A sum of squares for a Heisenberg magnet on a graph of eight sites and nine bonds

Site i has spin sᵢ and spin vector Sᵢ (ħ = 1). Enclose the lowest eigenvalue E₀ of
  (a) H = 2S₁·S₂ + S₂·S₃ + 2S₃·S₄ + 2S₃·S₅ + 2S₃·S₆ + S₄·S₇ + S₅·S₈ + 3S₆·S₇ + 3S₆·S₈, with all spins 1/2
  (b) H = 2S₁·S₂ + S₂·S₃ + 2S₃·S₄ + 2S₃·S₅ + 2S₃·S₆ + S₄·S₇ + S₅·S₈ + 2S₆·S₇ + 2S₆·S₈, with all spins 1/2

Bounds are rounded outwards (lower ones down, upper ones up). Percentages come from the rounded numbers as printed.

(a) The aim is to write the energy as a constant plus squares A†A, whose means cannot be negative. Write [i j] for 4Sᵢ·Sⱼ. For spins ½, [i j]² = 3 − 2[i j] and [i j][j k] + [j k][i j] = 2[i k]. H is unchanged by the site permutation (4 5)(7 8). Average the ground state over the group that this generates, and write ≃ between operators that then have equal means. Let K = 4H ≃ 2[1 2] + [2 3] + 4[3 4] + 2[3 6] + 2[4 7] + 6[6 7], and take
  A₁ = 10 + 2[3 4] + [3 5] + 2[4 7]
    A₁² = 127 + 32[3 4] + 18[3 5] + 32[4 7] + 4[4 5] + 8[3 7] + 4[3 5][4 7] ≃ 127 + 50[3 4] + 32[4 7] + 4[4 5] + 8[3 7] + 4[3 5][4 7]
  A₂ = 8 + [3 6] + [5 6] + 2[6 7] + 2[6 8]
    A₂² = 94 + 14[3 6] + 14[5 6] + 24[6 7] + 24[6 8] + 2[3 5] + 4[3 7] + 4[3 8] + 4[5 7] + 4[5 8] + 8[7 8] ≃ 94 + 14[3 6] + 14[4 6] + 48[6 7] + 2[3 4] + 8[3 7] + 4[4 8] + 4[4 7] + 8[7 8]
  A₃ = 7 + 2[1 2] + [2 3]
    A₃² = 64 + 20[1 2] + 12[2 3] + 4[1 3]
  A₄ = 5 + 3[3 4] − 4[3 8] − 2[5 8]
    A₄² = 112 + 12[3 4] − 72[3 8] − 28[5 8] − 24[4 8] − 12[3 4][5 8] + 16[3 5] ≃ 112 + 28[3 4] − 72[3 7] − 28[4 7] − 24[4 8] − 12[3 5][4 7]
Let W = 3A₁² + 6A₂² + 4A₃² + A₄², and compare it with the energy term by term:
operator | coefficient in W | in 48K
[1 2] | 4·20 = 80 | 96
[2 3] | 4·12 = 48 | 48
[3 4] | 3·50 + 6·2 + 28 = 190 | 192
[3 6] | 6·14 = 84 | 96
[4 7] | 3·32 + 6·4 − 28 = 92 | 96
[6 7] | 6·48 = 288 | 288
[4 5] | 3·4 = 12 | 0
[3 7] | 3·8 + 6·8 − 72 = 0 | 0
[3 5][4 7] | 3·4 − 12 = 0 | 0
[4 6] | 6·14 = 84 | 0
[4 8] | 6·4 − 24 = 0 | 0
[7 8] | 6·8 = 48 | 0
[1 3] | 4·4 = 16 | 0
1 | 3·127 + 6·94 + 4·64 + 112 = 1313 | 0
So 48K ≃ W − 1313 + 16[1 2] + 2[3 4] + 12[3 6] + 4[4 7] − 12[4 5] − 84[4 6] − 48[7 8] − 16[1 3]. As ⟨W⟩ ≥ 0 and each bracket is −3 or 1, 4E₀ ≥ (−1313 − 48 − 6 − 36 − 12 − 12 − 84 − 48 − 16)/48 = −525/16 = −32.8125.

For an upper bound, take 2a + 2b + c, where a = (1,2)(3,4)(5,8)(6,7), b = (1,2)(3,5)(4,7)(6,8), c = (1,2)(3,6)(4,8)(5,7) are products of singlets (↑↓ − ↓↑)/√2. Between two of them, Sᵢ·Sⱼ is −3/4 or 3/4 times the overlap if their bonds link i to j in an odd or even number of steps, and otherwise 0. So
  ⟨a|H|a⟩ = (3/4)(−2 − 2 − 1 − 3) = −6
  ⟨a|b⟩ = 1/4, ⟨a|H|b⟩ = (3/16)(−2 − 2 − 2 − 2 − 1 − 1 − 3 − 3) = −3
  ⟨a|c⟩ = 1/4, ⟨a|H|c⟩ = (3/16)(−2 − 2 − 2 − 2 − 1 − 1 − 3 − 3) = −3
  ⟨b|H|b⟩ = (3/4)(−2 − 2 − 1 − 3) = −6
  ⟨b|c⟩ = 1/4, ⟨b|H|c⟩ = (3/16)(−2 − 2 − 2 − 2 − 1 − 1 − 3 − 3) = −3
  ⟨c|H|c⟩ = (3/4)(−2 − 2) = −3
and ⟨H⟩ = [4·(−6) + 8·(−3) + 4·(−3) + 4·(−6) + 4·(−3) − 3]/[4 + 8·(1/4) + 4·(1/4) + 4 + 4·(1/4) + 1] = −99/13 ≤ −7.6153.

Hence −8.2032 ≤ E₀ ≤ −7.6153, a gap of 7.7% of the trial energy's depth below the spectrum's mean (at 0). Numerically (uncertified) E₀ ≈ −7.6620, so the lower bound has 92% of the slack.

(b) Average as before. Let K = 4H ≃ 2[1 2] + [2 3] + 4[3 4] + 2[3 6] + 2[4 7] + 4[6 7], and take
  A₁ = 9 + 2[3 4] + 2[3 5] + [3 6]
    A₁² = 108 + 28[3 4] + 28[3 5] + 16[3 6] + 8[4 5] + 4[4 6] + 4[5 6] ≃ 108 + 56[3 4] + 16[3 6] + 8[4 5] + 8[4 6]
  A₂ = 4 + [4 7] + [6 7]
    A₂² = 22 + 6[4 7] + 6[6 7] + 2[4 6]
  A₃ = 2[3 6] + 4[5 6] + [6 8]
    A₃² = 63 − 8[3 6] + 16[3 5] + 4[3 8] − 32[5 6] + 8[5 8] − 2[6 8] ≃ 63 − 8[3 6] + 16[3 4] + 4[3 7] − 32[4 6] + 8[4 7] − 2[6 7]
  A₄ = 7 + 2[1 2] + [2 3]
    A₄² = 64 + 20[1 2] + 12[2 3] + 4[1 3]
  A₅ = 5 + [3 6] + [6 7] + [6 8]
    A₅² = 34 + 8[3 6] + 8[6 7] + 8[6 8] + 2[3 7] + 2[3 8] + 2[7 8] ≃ 34 + 8[3 6] + 16[6 7] + 4[3 7] + 2[7 8]
Let W = 12A₁² + 56A₂² + 3A₃² + 15A₄² + 24A₅²:
operator | in W | in 180K
[1 2] | 15·20 = 300 | 360
[2 3] | 15·12 = 180 | 180
[3 4] | 12·56 + 3·16 = 720 | 720
[3 6] | 12·16 + 3·(−8) + 24·8 = 360 | 360
[4 7] | 56·6 + 3·8 = 360 | 360
[6 7] | 56·6 + 3·(−2) + 24·16 = 714 | 720
[4 5] | 12·8 = 96 | 0
[4 6] | 12·8 + 56·2 + 3·(−32) = 112 | 0
[3 7] | 3·4 + 24·4 = 108 | 0
[1 3] | 15·4 = 60 | 0
[7 8] | 24·2 = 48 | 0
1 | 12·108 + 56·22 + 3·63 + 15·64 + 24·34 = 4493 | 0
So 180K ≃ W − 4493 + 60[1 2] + 6[6 7] − 96[4 5] − 112[4 6] − 108[3 7] − 60[1 3] − 48[7 8]. Thus 4E₀ ≥ (−4493 − 180 − 18 − 96 − 112 − 108 − 60 − 48)/180 = −341/12 ≥ −28.4167.

For an upper bound, take 2a + 2b + c, where a = (1,2)(3,4)(5,8)(6,7), b = (1,2)(3,5)(4,7)(6,8), c = (1,2)(3,6)(4,8)(5,7). So
  ⟨a|H|a⟩ = (3/4)(−2 − 2 − 1 − 2) = −21/4
  ⟨a|b⟩ = 1/4, ⟨a|H|b⟩ = (3/16)(−2 − 2 − 2 − 2 − 1 − 1 − 2 − 2) = −21/8
  ⟨a|c⟩ = 1/4, ⟨a|H|c⟩ = (3/16)(−2 − 2 − 2 − 2 − 1 − 1 − 2 − 2) = −21/8
  ⟨b|H|b⟩ = (3/4)(−2 − 2 − 1 − 2) = −21/4
  ⟨b|c⟩ = 1/4, ⟨b|H|c⟩ = (3/16)(−2 − 2 − 2 − 2 − 1 − 1 − 2 − 2) = −21/8
  ⟨c|H|c⟩ = (3/4)(−2 − 2) = −3
and ⟨H⟩ = [4·(−21/4) + 8·(−21/8) + 4·(−21/8) + 4·(−21/4) + 4·(−21/8) − 3]/[4 + 8·(1/4) + 4·(1/4) + 4 + 4·(1/4) + 1] = −87/13 ≤ −6.6923.

Hence −7.1042 ≤ E₀ ≤ −6.6923, a gap of 6.2% of the trial energy's depth below the spectrum's mean (at 0). Numerically E₀ ≈ −6.7453, so the lower bound has 87% of the slack.